Weighted cluster bounds for the Hubbard model on a branched chain with five sites per cell at n = 1

Spin-½ electrons move on an infinite one-dimensional lattice with sites A, B, C, D and E in each cell. Each cell's bonds, with the far end's cell offset in brackets, are of four types:
  α: A–B, A–D
  β: A–E
  γ: C–E
  δ: C–C(1)
Coordination numbers are 3 for A and C, 1 for B and D, and 2 for E.

  H = −Σ_bonds t T_ij + Σ_sites (U/2) q_i²,

with T_ij = Σ_σ (c†_iσ c_jσ + h.c.) and q_i = n_i − 1. Here t = 1 and U = 6. There is n = 1 electron per site, and e is the ground-state energy per site. How well do clusters of 2 to 8 sites, and stars, bound e from below?

Bounds are rounded outwards (lower ones down, upper ones up), and levels are rounded down unless marked “about”; a tiny safety margin can shift even round values. Gaps and percentages come from the printed numbers.

Single bonds. Sharing each site's terms equally among its bonds writes H as a sum of two-site operators h.
  α, 2 per cell (1 = A, 2 = B): h = −T_12 + q_1² + 3 q_2². With N = 0 to 4 electrons the lowest levels are 4, 2 − √2 ≥ 0.5857, 2 − 2√2 ≥ −0.8285, 2 − √2 ≥ 0.5857 and 4.
  β, 1 per cell (1 = A, 2 = E): h = −T_12 + q_1² + 1.5 q_2². The levels are 2.5, 1.25 − 0.25√17 ≥ 0.2192, 1.25 − 0.25√89 ≥ −1.1085, 1.25 − 0.25√17 ≥ 0.2192 and 2.5.
  γ, 1 per cell (1 = C, 2 = E): the same h as β.
  δ, 1 per cell (1 = C, 2 = C): h = −T_12 + (q_1² + q_2²). The levels are 2, 0, 1 − √5 ≥ −1.2361, 0 and 2.
The minima add, so e ≥ [2 × (−0.8285) − 1.1085 − 1.1085 − 1.2361]/5 ≥ −1.0221.

Stars. Give each site its own terms and half of each of its bonds. Its neighbours then enter through a single orbital 2, with hopping ½√(Σt²).
  A: Σt² = 3 × 1², so h = −√0.75 T_12 + 3 q_1², with lowest level 1.5 − 0.5√21 ≥ −0.7913 at N = 2.
  B and D: Σt² = 1², so h = −0.5 T_12 + 3 q_1², with lowest level 1.5 − 0.5√13 ≥ −0.3028 at N = 2.
  C: Σt² = 3 × 1², so h = −√0.75 T_12 + 3 q_1², with lowest level 1.5 − 0.5√21 ≥ −0.7913 at N = 2.
  E: Σt² = 2 × 1², so h = −√0.5 T_12 + 3 q_1², with lowest level 1.5 − 0.5√17 ≥ −0.5616 at N = 2.
So e ≥ [−0.7913 + 2 × (−0.3028) − 0.7913 − 0.5616]/5 ≥ −0.5500.

Upper bounds come from trial states. Uncorrelated sites, filled at random so as to minimize just the on-site terms, have energy 0. A Hartree–Fock state in a doubled cell (local spins up to 0.47, hardly any net spin) gives e ≤ −0.3205. Matrix-product states of bond dimension 16, 40 and 100 give e ≤ −0.3880, −0.3924 and −0.3930. A gap is the distance from a lower bound to −0.3930, relative to the energy 0.3930 gained over the uncorrelated sites.

Anderson's clusters. Averaging a ground state over the lattice's symmetries keeps its energy and gives equivalent terms equal means. The equivalent sites are B ~ D. So if a cluster operator h has the same total coefficient, for each type of term, as one cell of H, then 5e = ⟨h⟩, which is at least the lowest level λ of h over all sectors of particle number and Sᶻ. Particle–hole symmetry makes a chemical potential unnecessary. A cluster's means refer to the lowest state of h, or to a mixture if there are several. Several clusters (I, II, …) may share h, and then their λ add. In equal sharing, each of them counts once for every symmetric copy that it has per cell. The table gives the lower bound on e when each total is shared equally, and when the shares are optimized. Sites are named by position, so B1 is site B of cell 1.
row | sites | shape | bonds | largest sector | equal weights | optimized | gap | seconds
(a) | A0 C0 E0; A0 B0 D0; C0 E0 C1 | path; path; path | 1β 1γ; 2α; 1γ 1δ | 9 | −0.7163 | −0.6327 | 61% | <0.1
(b) | A0 B0 C0 E0; C0 C1 E1 C2; A0 B0 D0 E0 | path; star; star | 1α 1β 1γ; 1γ 2δ; 2α 1β | 36 | −0.5874 | −0.4592 | 17% | 0.2
(c) | A0 B0 C0 E0 C1; A0 B0 C0 D0 E0; C0 A1 C1 E1 C2 | path; tree; tree | 1α 1β 1γ 1δ; 2α 1β 1γ; 1β 1γ 2δ | 100 | −0.5872 | −0.4327 | 10% | 0.4
(d) | A0 B0 C0 D0 E0 C1; C0 A1 B1 C1 E1 C2 | tree; tree | 2α 1β 1γ 1δ; 1α 1β 1γ 2δ | 400 | −0.5023 | −0.4310 | 9.7% | 0.5
(e) | C0 A1 B1 C1 D1 E1 C2 | tree | 2α 1β 1γ 2δ | 1225 | −0.4550 | −0.4127 | 5.0% | 0.4
(f) | C0 E0 A1 B1 C1 D1 E1 C2 | tree | 2α 1β 2γ 2δ | 4900 | −0.4712 | −0.4122 | 4.9% | 8
With equal weights (f) loses to some smaller cluster. Optimized, (c) with 5 sites beats every equal-weight row.

Number the sites as listed, from 1. Row (a) has bonds β 13, γ 23 in I, α 12 13 in II and γ 12, δ 13 in III. Its optimized weights round to
  h on I = −T_13 − 0.54 T_23 + 1.23 q_1² − 0.03 q_2² + 3.02 q_3².
  h on II = −2(T_12 + T_13)/2 + 1.77 q_1² + 6(q_2² + q_3²)/2.
  h on III = −0.46 T_12 − T_13 + 2.21 q_1² + 0.82 q_3² − 0.02 q_2².
With 0, 1, 2, … electrons the lowest levels are about 4.22, 0.68, −0.948, −0.950, −0.948, 0.68, 4.22 on I; 7.77, 3.84, 0.54, −1.078, 0.54, 3.84, 7.77 on II; 3.01, 0.22, −1.137, −1.135, −1.137, 0.22, 3.01 on III. The proved minima give e ≥ [−0.9505 − 1.0781 − 1.1367]/5 ≥ −0.6331. A separate certificate, not shown, has less rounded coefficients, and its own minima over all particle numbers give −0.6327.

Row (c) has bonds α 12, β 14, γ 34, δ 35 in I, α 12 14, β 15, γ 35 in II and β 24, γ 34, δ 13 35 in III. Its optimized weights round to
  h on I = 0, so it is unused.
  h on II = −2(T_12 + T_14)/2 − 0.88 T_15 − 0.26 T_35 + 3.03 q_1² + 6(q_2² + q_4²)/2 − 0.09 q_3² + 1.63 q_5².
  h on III = −0.12 T_24 − 0.74 T_34 − (T_13 + T_35)/2 − 0.03 q_2² + 0.21(q_1² + q_5²)/2 + 2.88 q_3² + 1.37 q_4².
The levels are about 0.000, 0.000, 0.000, 0.000, 0.000, 0.000, 0.000, 0.000, 0.000, 0.000, 0.000 on I; 10.57, 6.00, 2.45, 0.12, −1.325, −1.321, −1.325, 0.12, 2.45, 6.00, 10.57 on II; 4.43, 1.11, −0.51, −0.76, −0.841, −0.842, −0.841, −0.76, −0.51, 1.11, 4.43 on III. The proved minima give e ≥ [−0.0001 − 1.3254 − 0.8421]/5 ≥ −0.4336. A separate certificate with less rounded coefficients gives −0.4327.

Row (d) has bonds α 12 14, β 15, γ 35, δ 36 in I and α 23, β 25, γ 45, δ 14 46 in II. Its optimized weights round to
  h on I = −1.92(T_12 + T_14)/2 − 0.81 T_15 − 0.23 T_35 − 0.03 T_36 + 2.93 q_1² + 5.65(q_2² + q_4²)/2 + 0.03 q_3² + 1.38 q_5².
  h on II = −0.08 T_23 − 0.19 T_25 − 0.77 T_45 − 0.97(T_14 + T_46)/2 + 0.07 q_2² + 0.35 q_3² + 0.16(q_1² + q_6²)/2 + 2.81 q_4² + 1.62 q_5².
The levels are about 9.99, 5.63, 2.29, 0.12, −1.15, −1.252, −1.256, −1.252, −1.15, 0.12, 2.29, 5.63, 9.99 on I; 5.01, 1.70, −0.12, −0.49, −0.73, −0.85, −0.899, −0.85, −0.73, −0.49, −0.12, 1.70, 5.01 on II. The proved minima give e ≥ [−1.2561 − 0.8993]/5 ≥ −0.4311. A separate certificate with less rounded coefficients gives −0.4310.

Row (e) has bonds α 23 25, β 26, γ 46, δ 14 47. In its certificate, h is the sum over rows of the coefficient times the average of the operators.
operators | equal share | mean at equal shares (uncertified) | optimized coefficient, rounded
q_i² on C, total 3:
  q_1², q_7² | 2/3 | 0.08 | 0
  q_4² | 1/3 | 0.24 | 3
The terms that leave no choice add −2(T_23 + T_25)/2 − T_26 − T_46 − (T_14 + T_47)/2 + 3 q_2² + 6(q_3² + q_5²)/2 + 3 q_6².
The levels are about 15.00, 10.14, 5.98, 2.69, 0.01, −1.90, −2.063, −2.063, −2.063, −1.90, 0.01, 2.69, 5.98, 10.14, 15.00. The proved minimum gives e ≥ −2.0631/5 ≥ −0.4127. Equal weights let ⟨q_4²⟩ exceed ⟨q_1²⟩ by 0.16, and the optimum brings both to about 0.17.

Reweighting (e) gains 0.0423, or 68% of its gap at equal weights.

The gap 0.0197 of (e) splits among the terms of H by the difference of their uncertified means:
term | coefficient per site | mean in the bound | in the best trial state | part of the gap
T_ij on α bonds | −0.4 | 0.7589 | 0.7765 | −0.0070
T_ij on β bonds | −0.2 | 0.6410 | 0.5860 | 0.0110
T_ij on γ bonds | −0.2 | 0.7619 | 0.8651 | −0.0206
T_ij on δ bonds | −0.2 | 0.8121 | 0.5755 | 0.0473
q_i² on A | 0.6 | 0.1536 | 0.1506 | −0.0018
q_i² on B and D | 1.2 | 0.0618 | 0.0628 | 0.0012
q_i² on C | 0.6 | 0.1651 | 0.1489 | −0.0097
q_i² on E | 0.6 | 0.1143 | 0.1129 | −0.0008
These approximate parts add up to 0.0196.

Result: −0.4122 ≤ e ≤ −0.3930, a gap of 4.9%. The lower bound comes from row (f), by a separate certificate that is not shown. The best mean-field energy found, −0.3205, is too high by 0.0725 to 0.0917.